A lower bound from overlapping impurity models for a C₁₁H₁₁ anion with one hexagon in the Hubbard model

The neutral parent is C₁₁H₁₁, with the SMILES [CH2]C1=CC=CC(=CC=C)C1=C. Its 11 carbons, numbered in that order, have one π orbital each, and the 11 bonds are 1–2–…–9, 10–11, 2–10 and 6–10. The Hamiltonian is H = −t Σ hᵢⱼ + U Σ nᵢ↑nᵢ↓, where hᵢⱼ = Σσ (c†ᵢσ cⱼσ + h.c.) hops along a bond. Here t = 1 and U = 1.5, so energies are in units of t.

We bound E₀, the lowest energy of this finite lattice model with 12 π electrons, by writing H as small impurity models plus free electrons.

Bounds are rounded outwards (lower ones down, upper ones up). Gaps and their percentages come from the printed numbers.

The Hückel levels are ±2.291, ±1.632, ±1.287, ±1.122, ±0.414 and 0, so 12 free electrons close a shell below a gap of 0.414. The best determinant found, which breaks spin symmetry with |n↑ − n↓| up to 0.32, gives −8.560 and a Lanczos vector of spin 0 over 213,444 determinants gives E₀ ≤ −9.030. The difference, 0.470, serves as the correlation energy.

Let P be the spin-summed density matrix of free electrons at a temperature τ. For τ = 0.3, the best of seven tried for single atoms, the chemical potential is 0.23 and the occupations, each rounded from its full value, are over 1.99 (×2), 1.99, 1.98, 1.79, 1.37, 0.70, 0.10, 0.06, 0.02 and under 0.01. In P, atom i is tied to just one other orbital, its bath fᵢ ∝ Σ Pᵢⱼcⱼ over j ≠ i. Since 1.5n↑n↓ = 0.75(n − 1)² + 0.75(n − 1), we take from H, for each atom, the two-orbital piece 0.75(nᵢ − 1)² − vΣσ(c†ᵢσfᵢσ + h.c.) + a(nᵢ − 1) + b(Σσ f†ᵢσfᵢσ − 1), with fᵢ normalized. What remains has no interaction, and the lowest energies of all the parts add up to a lower bound, although the fᵢ overlap. A piece's lowest energy is taken over all electron numbers. Below, fᵢ is row i of 100P, rounded and without its smallest entries; v, a and b are tuned; and the slack is the piece's mean in the trial state less its bound.

atom | fᵢ ∝ | v | a | b | energy ≥ | slack
1 | 65c₂ − 19c₁₁ − 13c₄ − 10c₃ + 7c₅ − 5c₁₀ − 4c₆ | 0.2 | −0.44 | −0.11 | −0.1933 | 0.075
2 | 65c₁ + 52c₃ + 43c₁₀ − 17c₅ − 5c₁₁ − 3c₄ − 3c₇ | 0.62 | −0.27 | −0.15 | −0.9236 | 0.041
3 | 64c₄ + 52c₂ − 18c₆ − 10c₁ − 8c₅ − 7c₁₁ + 5c₇ + 5c₈ − 4c₉ | 0.31 | −0.34 | −0.09 | −0.3636 | 0.066
4 | 64c₃ + 63c₅ − 16c₁₀ − 13c₁ − 10c₇ + 6c₁₁ − 4c₆ + 4c₉ − 3c₂ | 0.44 | −0.31 | −0.15 | −0.5875 | 0.044
5 | 63c₄ + 55c₆ − 17c₂ − 11c₈ − 9c₁₁ − 8c₃ + 7c₁ − 7c₇ + 6c₉ | 0.33 | −0.33 | −0.07 | −0.3995 | 0.061
6 | 55c₅ + 54c₇ + 45c₁₀ − 18c₃ − 16c₉ − 7c₁₁ − 4c₁ − 4c₄ − 3c₈ | 0.43 | −0.33 | −0.19 | −0.5677 | 0.055
7 | 58c₈ + 54c₆ − 14c₁₁ − 12c₉ − 10c₄ − 7c₅ + 5c₃ − 4c₁₀ − 3c₂ | 0.27 | −0.35 | −0.06 | −0.3005 | 0.085
8 | 74c₉ + 58c₇ − 11c₅ − 8c₁₀ + 5c₃ − 3c₆ + 3c₁₁ | 0.6 | −0.31 | −0.17 | −0.8865 | 0.029
9 | 74c₈ − 16c₆ − 12c₇ + 6c₅ + 6c₁₁ − 4c₃ + 4c₄ + 3c₁₀ | 0.22 | −0.42 | −0.13 | −0.2194 | 0.064
10 | 68c₁₁ + 45c₆ + 43c₂ − 16c₄ − 8c₈ − 5c₁ − 4c₇ + 3c₉ | 0.55 | −0.23 | −0.13 | −0.7894 | 0.049
11 | 68c₁₀ − 19c₁ − 14c₇ − 9c₅ − 7c₃ − 7c₆ + 6c₄ + 6c₉ − 5c₂ + 3c₈ | 0.23 | −0.4 | −0.14 | −0.2318 | 0.066

The 11 pieces add up to at least −5.4628. H's one-body matrix less theirs has eigenvalues e = −0.955, −0.296, −0.010, 0.186, 0.535, 0.537, 0.538, 0.779, 0.857, 1.180 and 1.768, and the remainder is Σ e(n − 1) over those orbitals, plus (U/2)(12 − 11) = 0.75. With 12 electrons Σ e(n − 1) is at least −5.125, so E₀ ≥ 0.75 − 5.125 − 5.4628 = −9.8378. The 11 pieces' slacks add up to 0.635, which is 79% of the 0.8078 between this and the upper bound. The pieces take so much hopping that the gap at the Fermi level shrinks from 0.414 to almost nothing in the remainder.

With P unrounded, τ sets how far the baths reach. A piece can also be a bond with its baths (orthogonalized to it and each other), any one-body terms and tuned shares of U. Each bound is found and verified in about 0.2 s for atoms and 0.9 s for bonds, and gaps are shares of the correlation energy.

τ | neighbours' share of Σ Pᵢⱼ², i ≠ j | E₀ ≥ from 11 atoms | gap | E₀ ≥ from 11 bonds | gap
0.1 | 85% | −9.860 | 177% | −9.298 | 57%
0.2 | 90% | −9.853 | 175% | −9.338 | 66%
0.3 | 93% | −9.832 | 171% | −9.325 | 63%
0.5 | 96% | −9.833 | 171% | −9.308 | 59%
0.7 | 98% | −9.897 | 184% | −9.333 | 64%
1 | 99% | −9.994 | 205% | −9.367 | 72%
2 | 99.9% | −10.116 | 231% | −9.425 | 84%

At τ = 0.1, the 14 connected triples with their baths (up to six orbitals, 38 s) give E₀ ≥ −9.113, a gap of 18%. Without baths, the bounds and gaps are −11.994 (631%) for atoms, −10.925 (403%) for bonds, −10.094 (226%) for triples and −9.490 (98%) for connected sets of four. At best, −9.113 ≤ E₀ ≤ −9.030. At other U, the best of those temperatures give:

U | best determinant | E₀ ≤ | τ | E₀ ≥ from atoms | gap | τ | E₀ ≥ from bonds | gap
0.5 | −11.845 | −11.898 | 0.1 | −12.038 | 264% | 0.1 | −11.945 | 89%
1 | −10.200 | −10.412 | 0.1 | −10.847 | 205% | 0.1 | −10.547 | 64%
2 | −6.991 | −7.744 | 0.5 | −8.796 | 140% | 0.5 | −8.123 | 50%
4 | −1.952 | −3.432 | 1 | −5.256 | 123% | 1 | −4.151 | 49%
8 | 4.248 | 2.777 | 2 | 0.212 | 174% | 2 | 1.623 | 78%